The ground-state spin of Mn₁₁ as a strip of 9 edge-sharing triangles

Sites 1, 2, 3, 9, 10, 11 are Mn³⁺ (s = 2); sites 4…8 are Mn⁴⁺ (s = 3/2). H = Σ J Sᵢ·Sⱼ over 19 bonds (model values, cm⁻¹):
J = 20 on 2–4, 3–5, 4–6, 5–7, 6–8, 7–9, 8–10
J = 10 on 1–2, 2–3, 9–10, 10–11
J = −10 on 3–4, 4–5, 5–6, 6–7, 7–8, 8–9
J = 4 on 1–3, 9–11
Without diagonalizing, which total spin from 1/2 to 39/2 has the least energy E(S)? M is the total Sᶻ.

Bounds are rounded outwards (lower ones down, upper ones up). Differences and the percentage come from the printed bounds.

Lieb–Mattis fails on the loop 1–2–3–1, with its 3 antiferromagnetic bonds. A best collinear state turns 2, 5, 6, 7, 10 down and frustrates 1–3, 4–5, 5–7, 7–8, 9–11, for an energy −717 + 2×122 = −473 and |M| = 5/2. A matrix-product state certifies E(7/2) ≤ −630.59. Any sector with a lower bound above that is out.

Split H − 72M into solvable pieces, whose minima add up to a lower bound. S(A) sums the spins on the sites A, and a ⊗ b → c gives the sizes of two spins and of their sum. M′ is a piece's own M:
  2 S₂·S₃ − 4M′ is least at 2 ⊗ 2 → 1: 2×(−5) − 4×1 = −14; likewise S₉·S₁₀
  18 S₂·S₄ − 27M′ is least at 2 ⊗ 3/2 → 1/2: 18×(−4.5) − 27×(1/2) = −94.5; likewise S₈·S₁₀
  −10 S₃·S₄ is least at 2 ⊗ 3/2 → 7/2: 10×(−3) = −30; likewise S₈·S₉
  20 S₃·S₅ − 36M′ is least at 2 ⊗ 3/2 → 3/2: 20×(−3) − 36×(3/2) = −114; likewise S₇·S₉
  −10 S₄·S₅ is least at 3/2 ⊗ 3/2 → 3: 10×(−2.25) = −22.5; likewise S₇·S₈
  20 S₄·S₆ − 36M′ is least at 3/2 ⊗ 3/2 → 1: 20×(−2.75) − 36×1 = −91; likewise S₆·S₈
  −10 S₅·S₆ is least at 3/2 ⊗ 3/2 → 3: 10×(−2.25) = −22.5; likewise S₆·S₇
  20 S₅·S₇ − 36M′ is least at 3/2 ⊗ 3/2 → 1: 20×(−2.75) − 36×1 = −91
  4 S₂·S(1,3) − 16M′ is least at 2 ⊗ 4 → 3: 4×(−7) − 16×3 = −76; likewise S₁₀·S(9,11)
  2 S₂·S(1,4) − 9M′ is least at 2 ⊗ 7/2 → 7/2: 2×(−3) − 9×(7/2) = −37.5; likewise S₁₀·S(8,11)
  2 S(1,2,3)² − 16M′ is least at spin 3: 2×12 − 16×3 = −24; likewise S(9,10,11)²
Bonds in several pieces get their full J: 2×4 + 2 = 10 on 1–2, 2–3; 18 + 2 = 20 on 2–4 (and bonds equivalent by symmetry). The pieces' fields total 2×16 + 9 = 41 on 1, 11; 27 + 2×16 + 9 + 4 = 72 on 2, 10; 36 + 2×16 + 4 = 72 on 3, 9; 36 + 27 + 9 = 72 on 4, 8; 2×36 = 72 on 5, 6, 7. The field missing on single spins costs at most 2×31×2 = 124. Subtract the squares' s(s+1) terms, 72. The sum is −2×14 − 2×94.5 − 2×30 − 2×114 − 2×22.5 − 2×91 − 2×22.5 − 91 − 2×76 − 2×37.5 − 2×24 − 124 − 72 = −1339, so at M = S, E(S) ≥ −1339 + 72S. That reaches −630.59 at S ≈ 9.84, and excludes S ≥ 21/2.

A moment bound minimizes ⟨H⟩ requiring only ⟨O†O⟩ ≥ 0 for spin polynomials O of a given degree (at degree 3, scalars and vectors on connected sites), and that S² acts as S(S+1) in the moments used. Optimality adds two facts about a sector's lowest state: ⟨[H, Sᵢ·Sⱼ×Sₖ]⟩ = 0, and ⟨[O, [H, O]]⟩ ≥ 0 for O = Σ c Sᵢ·Sⱼ. Certified bounds on E(S) (costs are for S = 7/2), with a dash where one wasn't run:
S | multiplets | degree 1 (30 moments, <0.1 s) ≥ | degree 2 (820, 0.7 s) ≥ | + optimality (820, 1 s) ≥ | + degree 3 (3981, 21 s) ≥ | trial ≤
1/2 | 73,330 | −788.48 | −626.43 | – | – | –
3/2 | 136,215 | −799.58 | −631.33 | −629.66 | – | –
5/2 | 180,560 | −809.72 | −635.74 | −634.43 | −629.63 | −626.35
7/2 | 202,270 | −817.81 | −636.89 | −635.66 | −631.65 | −630.59
9/2 | 201,746 | −814.50 | −623.54 | −622.04 | −616.80 | −613.83
11/2 | 183,190 | −793.65 | −601.20 | – | – | –
13/2 | 153,070 | −766.42 | −572.29 | – | – | –
15/2 | 118,305 | −734.09 | −536.69 | – | – | –
17/2 | 84,730 | −696.43 | −494.20 | – | – | –
19/2 | 56,206 | −653.23 | −444.83 | – | – | –
The spins not listed are already excluded.

Degree 1 removes none; degree 2 removes S = 1/2 and 9/2 to 19/2; optimality removes S = 3/2; degree 3 removes S = 5/2. E(7/2) is enclosed to 1.06 cm⁻¹ (0.17% of 630.59). So the ground state has S = 7/2, and not the collinear 5/2. The lowest level of another spin lies between −629.66 + 630.59 = 0.93 and −626.35 + 631.65 = 5.3 cm⁻¹ higher.

Uncertified mean ⟨Sᶻᵢ⟩ at M = S = 7/2 in the last relaxation (trial state in brackets): 1.80 (1.80) on {1,11}, −1.32 (−1.33) on {2,10}, 1.00 (1.01) on {3,9}, 1.05 (1.05) on {4,8}, −0.27 (−0.28) on {5,7}, −1.01 (−1.02) on {6}. Over all sites they add up to M, apart from rounding.